When does the finite-range well √r (1 − r²)² first bind in the s wave? Pointwise and averaged bounds

Take H = −∇² − g v(r) (ħ = 1, mass ½) in the continuum in three dimensions, with v(r) = √r (1 − r²)² for r < 1 and v = 0 beyond. Bound states with ℓ = 0 appear at g = g₁, g₂, …. Write the radial function at zero energy as f, and bound g₁ by iterating from f₀ = 1. Compare the start 1 − r/2, and the case of ℓ = 1.

Bounds are rounded outwards (lower ones down, upper ones up), and Temple's parameter ρ is rounded down. Errors and gaps come from the printed numbers.

Let h = Gf be the bounded solution of −h″ − 2h′/r = v f on r ≤ 1 with h′(1) = −h(1), which joins on to the radial function 1/r outside. G has a positive kernel and eigenvalues 1/gⱼ, so g₁ lies between the extremes of f/Gf for any positive f (Collatz–Wielandt). Put fₙ₊₁ = Gfₙ.

v f₀ = √r − 2r^(5/2) + r^(9/2)
f₁ = 64/585 − 4r^(5/2)/35 + 8r^(9/2)/99 − 4r^(13/2)/195
f₀/f₁ has its minimum 1/(64/585) = 585/64 ≈ 9.1406 at r = 0, and has its maximum 1/(64/1155) = 1155/64 ≈ 18.047 at r = 1. Then f₂ and f₃ are found in the same way, but not written out.

G is symmetric, so aᵢ₊ⱼ = ∫₀¹ r² v fᵢ fⱼ dr depends only on i + j, and each aₖ/aₖ₊₁ is a Rayleigh quotient above g₁.
a₀ = 2/7 − 4/11 + 2/15 = 64/1155 ≈ 0.05541126
a₁ = 82/17325 ≈ 0.004733045, a₀/a₁ = 480/41 ≈ 11.70732
a₂ ≈ 0.0004129775, a₁/a₂ ≈ 11.46078
a₃ ≈ 0.00003610890, a₂/a₃ ≈ 11.43700
a₄ ≈ 3.157926×10⁻⁶, a₃/a₄ ≈ 11.43437

Temple's inequality needs a number ρ ≤ g₂. Here Tr G = ∫₀¹ r v dr = 64/585 ≈ 0.10940, so g₁ ≤ a₁/a₂ ≤ 11.47 gives g₂ ≥ 1/(64/585 − 1/11.47) ≥ 45. With ρ = 45, g₁ ≥ (ρaₖ₊₁ − aₖ)/(ρaₖ₊₂ − aₖ₊₁) if the numerator is positive, and k = 0 gives about 0.157576/0.0138509. The row for fₙ gives the extremes of fₙ₋₁/fₙ, and then Temple's lower and Rayleigh's upper bound from the unrounded moments up to a₂ₙ, each pair with its relative gap.

iterate | least ratio | greatest | gap/g₁ | Temple | Rayleigh | gap/g₁
f₁ | 9.1 | 18.1 | 79% | 11.376 | 11.461 | 0.74%
f₂ | 11.08 | 11.71 | 5.5% | 11.43347 | 11.43438 | 0.0080%
f₃ | 11.387 | 11.461 | 0.65% | 11.4340221 | 11.4340341 | 0.00010%

A validated node count gives 11.43402941 < g₁ < 11.43402942, and g₂ ≈ 97.74. Measured from the middle of that interval, the last step divided the least ratio's error by 7.5 and Rayleigh's by 75. Knowing g₂ ≥ 97.7 would raise Temple's bound at f₂ to 11.4340225, and cut its error from 0.0049% to 0.000060%.

Starting instead from f₀ = 1 − r/2:
v f₀ = √r − r^(3/2)/2 − 2r^(5/2) + r^(7/2) + r^(9/2) − r^(11/2)/2
f₁ = 736/9009 − 4r^(5/2)/35 + 2r^(7/2)/63 + 8r^(9/2)/99 − 4r^(11/2)/143 − 4r^(13/2)/195 + 2r^(15/2)/255
f₀/f₁ has an interior minimum just above 11.02 at r ≈ 0.36, and has its maximum (1/2)/(30112/765765) = 765765/60224 ≈ 12.715 at r = 1. Then f₂ is found in the same way, but not written out.
a₀ = 2/7 − 2/9 − 7/22 + 4/13 + 1/15 − 2/17 + 1/38 = 412304/14549535 ≈ 0.02833795
a₁ ≈ 0.002474741, a₀/a₁ ≈ 11.45088
a₂ ≈ 0.0002164103, a₁/a₂ ≈ 11.43541
So a₁/a₂ gives g₁ ≤ 11.4355, an error of 0.013% instead of 0.24%, and f₁/f₂ lies between 11.381 and 11.499, a gap of 1.0% instead of 5.5%.

For ℓ = 1, the radial function is r f, −h″ − 4h′/r = v f with h′(1) = −3h(1), and aᵢ₊ⱼ = ∫₀¹ r⁴ v fᵢ fⱼ dr. From f₀ = 1:
v f₀ = √r − 2r^(5/2) + r^(9/2)
f₁ = 64/1755 − 4r^(5/2)/55 + 8r^(9/2)/135 − 4r^(13/2)/247
f₀/f₁ has its minimum 1/(64/1755) = 1755/64 ≈ 27.422 at r = 0, and has its maximum 1/(64/9405) = 9405/64 ≈ 146.95 at r = 1.
v f₁ = 64√r/1755 − 128r^(5/2)/1755 − 4r³/55 + 64r^(9/2)/1755 + 304r⁵/1485 − 76088r⁷/366795 + 3056r⁹/33345 − 4r¹¹/247
f₂ = 372224/409643325 − 256r^(5/2)/96525 + 512r^(9/2)/236925 + r⁵/550 − 256r^(13/2)/433485 − 152r⁷/51975 + 19022r⁹/9903465 − 1528r¹¹/2567565 + r¹³/12844
f₁/f₂ has its minimum (64/1755)/(372224/409643325) = 233415/5816 ≈ 40.133 at r = 0, and has its maximum (64/9405)/(1471/11850300) = 80640/1471 ≈ 54.820 at r = 1.
a₀ = 2/11 − 4/15 + 2/19 = 64/3135 ≈ 0.02041467
a₁ = 1471/3950100 ≈ 0.0003723956, a₀/a₁ = 80640/1471 ≈ 54.81985
a₂ ≈ 7.585149×10⁻⁶, a₁/a₂ ≈ 49.09536
a₃ ≈ 1.581556×10⁻⁷, a₂/a₃ ≈ 47.96004
a₄ ≈ 3.316948×10⁻⁹, a₃/a₄ ≈ 47.68106
Tr G² = 1024/2100735 ≈ 0.00048745 and g₁ ≤ a₁/a₂ ≤ 49.1 allow ρ = 117. Temple's quotient at f₂ is about 0.0000109191/(2.29927×10⁻⁷), so the moments give 47.489 ≤ g₁ ≤ 47.69, while f₁/f₂ lies between 40.1 and 54.9. These gaps are 0.42% and 31% of the node count's g₁ ≈ 47.58.